O(2) quantum rotors on the Shastry–Sutherland lattice

Each site of the infinite Shastry–Sutherland lattice (a square lattice with orthogonal diagonals in every second square) has a unit vector n with 2 components, whose squared angular momentum L² has levels l². A site has 4 square bonds and 1 diagonal bond.
H = ½ Σ L_i² − ½ Σ_square n_i·n_j − ½ Σ_diagonal n_i·n_j.
Bound the ground-state energy per site, e.

Bounds are rounded outwards (lower ones down, upper ones up). Gaps come from the printed bounds.

Write the coupling as −(5/4)n·γn, where the matrix γ has 0.2 on square bonds and 0.2 on diagonal bonds. Then −1 ≤ γ ≤ 1, and dropping L² gives e ≥ −5/4. Next give each bond the share |γ_ij| of its ends' kinetic energy. Its ground state is rotation invariant, and there it is |γ_ij| times the pendulum L² − (5/2) cos θ, with cos θ = n_i·n_j, which is tridiagonal on the zonal harmonics C_l, since cos θ C_l = ½(C_(l+1) + C_|l−1|). Its off-diagonal entries are negative, so putting any positive numbers in place of the C_l bounds it by the least ratio of a row's value to its C_l. Successive ratios C_l/C_(l−1) = 0.58, 0.236, 0.121, 0.0772, 1, 1, … give at least −1.451. The shares add up to ½ per site, so e ≥ −0.726.

Completing a square gives L_i² ≥ div F_i − F_i² for any tangent field F_i. For a matrix B = b(γ), let F_i be the part of (Bn)_i tangent to the sphere, and s = n_i·(Bn)_i. Then L_i² ≥ B_ii − s + s² − (Bn)_i², and s² − s ≥ −1/4. What is left of H is a quadratic form in unit vectors, which its extreme eigenvalue bounds, so
e ≥ ½ tr b − 1/8 − ½ max(b² + (5/2)γ),
with the trace taken per site and the maximum over −1 ≤ γ ≤ 1. Closed walks, with steps u = 0.2 and v = 0.2, give tr γ² = 4u² + v² = 0.2, tr γ³ = 6u²v = 0.048, tr γ⁴ = 36u⁴ + 16u²v² + v⁴ = 0.0848, tr γ⁵ = 120u⁴v + 20u²v³ = 0.0448 and tr γ⁶ = 400u⁶ + 360u⁴v² + 36u²v⁴ + v⁶ = 0.051008, while tr γ = 0.
b = 1.266 − 0.987γ has tr b = 1.266 and b² + (5/2)γ = 1.602756 + 0.000916γ + 0.974169γ² ≤ 2.5779, so e ≥ −0.781.
b = 1.57 − 0.932γ − 0.531γ² has tr b = 1.4638 and b² + (5/2)γ = 2.4649 − 0.42648γ − 0.798716γ² + 0.989784γ³ + 0.281961γ⁴ ≤ 2.5115, so e ≥ −0.649.
b = 1.582 − 0.816γ − 0.423γ² − 0.262γ³ has tr b ≈ 1.48482 and b² + (5/2)γ = 2.502724 − 0.081824γ − 0.672516γ² − 0.138632γ³ + 0.606513γ⁴ + 0.221652γ⁵ + 0.068644γ⁶ ≤ 2.5066, so e ≥ −0.636.
The spherical model's b = √(2.5 − (5/2)γ) has tr b ≥ 1.5227 by Gauss quadrature, so e ≥ −0.614, which is the spin-wave energy less 1/8.

From above, independent rotors with |ψ|² = exp(κ cos θ) have ⟨cos θ⟩ = m(κ) = I₁(κ)/I₀(κ) and energy (1/8)κm − (5/4)m². At κ = 3.2, m = 0.8237 and e ≤ −0.518. If |ψ|² is the distribution of the directions of correlated Gaussian vectors, the bound is only −0.297.

The table collects the lower bounds, by the degree of b. Gaps to −0.518 are relative to the best trial state's |e|, 0.518.
method | e ≥ | gap | seconds
single bonds | −0.726 | 40% | –
degree 1 | −0.781 | 51% | 0.005
degree 2 | −0.649 | 25% | 0.008
degree 3 | −0.636 | 23% | 0.009
degree 5 | −0.621 | 20% | 0.02
degree 8 | −0.616 | 19% | 0.08
square root | −0.614 | 19% | 0.1
So −0.614 ≤ e ≤ −0.518. Second-order perturbation theory gives −(2 × 1/4 + 1/2 × 1/4)/2 ≈ −0.313, above a trial state. Spin waves give −5/4 + 1/2 × 1.523 ≈ −0.49, above a trial state.

With N components, the coupling scaled as N(N − 1), and the better lower bound's gap relative to the size of the upper bound:
N | factor | e ≥ (bonds) | e ≥ (square root) | e ≤ | state | gap
3 | 3 | −2.076 | −1.613 | −1.401 | product | 15%
5 | 10 | −6.68 | −4.87 | −4.30 | product | 13%
9 | 36 | −23.50 | −16.46 | −14.67 | product | 12%
16 | 120 | −77.50 | −53.02 | −48.92 | Gaussian | 8.4%
32 | 496 | −317.75 | −214.47 | −206.07 | Gaussian | 4.1%